Making a bootstrap see the offset charge of a Cooper-pair box with Josephson energy −3 cos φ + cos 4φ

An island has H = 4(n − g)² + V in units of e²/2C, with V = −3 cos φ + cos 4φ and offset charge g = 0.4. The phase has period 2π, and n = −i d/dφ counts Cooper pairs, with no cut-off. Bound the ground energy E₀.

Bounds, including those on the charging energy, ε and the shift, are rounded outwards (lower ones down, upper ones up). Gaps and percentages come from the printed numbers.

The charging energy is 4n² − 3.2n + 0.64. With u = exp(iφ), n − g has the same commutators as n, so squares alone can't prove more than the ground energy at g = 0. But charges are integers, which makes P = n(n − 1) nonnegative.

Subtracting
  1.1n(n − 1)
leaves the charging energy 2.9n² − 2.1n + 0.64, which is at least 0.2598 for all real n. Its offset can only raise the energy, so E₀ ≥ 0.2598 + min ε, where ε is the local energy of any exp F under 2.9n² + V. Take
  F = 0.51 cos φ − 0.02 cos 4φ
  ∂F = −0.51 sin φ + 0.08 sin 4φ
  ε = −0.386425 − 1.521 cos φ + 0.377145 cos 2φ + 0.11832 cos 3φ + 0.072 cos 4φ − 0.11832 cos 5φ + 0.00928 cos 8φ
A sum of squares proves ε ≥ −1.57, so E₀ ≥ −1.3102. With more harmonics,
  F = 0.84 cos φ − 0.07 cos 2φ − 0.02 cos 4φ
  ε = −1.06082 − 0.22296 cos φ + 0.17864 cos 2φ − 0.14616 cos 3φ + 0.10042 cos 4φ − 0.19488 cos 5φ + 0.03248 cos 6φ + 0.00928 cos 8φ
Now ε ≥ −1.32, so E₀ ≥ −1.0602. On the charge states −1, 0, 1, 2,
  H = [7.84, −1.5, 0, 0; −1.5, 0.64, −1.5, 0; 0, −1.5, 1.44, −1.5; 0, 0, −1.5, 10.24],
and the vector (0.17, 1, 0.75, 0.1) gives E₀ ≤ −0.7531.

Level L imposes ⟨O†O⟩ ≥ 0 on products of up to L of V's exponentials, or up to L − 1 and one charge, and ⟨O†PO⟩ ≥ 0 on products of up to L − 1. The duals are checked exactly. The gap is the distance to the best upper bound, relative to the shift E₀(g) − E₀(0) ≈ 0.181.

L | free moments | lower bound without P | with P | gap | seconds
1 | 10 | −1.44 | −1.39 | 3.5 | 0.02
2 | 32 | −0.945 | −0.775 | 0.069 | 0.05
3 | 56 | −0.9437620 | −0.7624789 | 4.8×10⁻⁵ | 0.2
4 | 80 | −0.94376190 | −0.76247019 | 5.5×10⁻⁸ | 0.6

A trial state with |n| ≤ 30 gives E₀ ≤ −0.76247018. At g = 0, the last bound without P and a similar trial state put E₀(0) in [−0.94376190, −0.94376189], so the shift lies in [0.18129170, 0.18129172]. At level 2 the heaviest term with P is about 2.1 O†PO, with O ≈ 1 − 0.1u − 0.2u⁻¹, rounded to tenths and without any smaller terms.

kept at level 3 (selected cases) | lower bound | part of the full gain
no P | −0.9438 | 0%
only ⟨P⟩ ≥ 0 | −0.9070 | 20.3%
⟨O†PO⟩ with up to one exponential | −0.7728 | 94.3%
everything | −0.7625 | 100%

The last optimum without P has ⟨n⟩ = g and ⟨n(n − 1)⟩ = −0.071, which no integer charge allows.

As the offset varies:

g | E₀, from level 3 and a trial state
0.1 | [−0.926733, −0.926724]
0.2 | [−0.880074, −0.880063]
0.3 | [−0.817650, −0.817638]
0.5 | [−0.740097, −0.740090]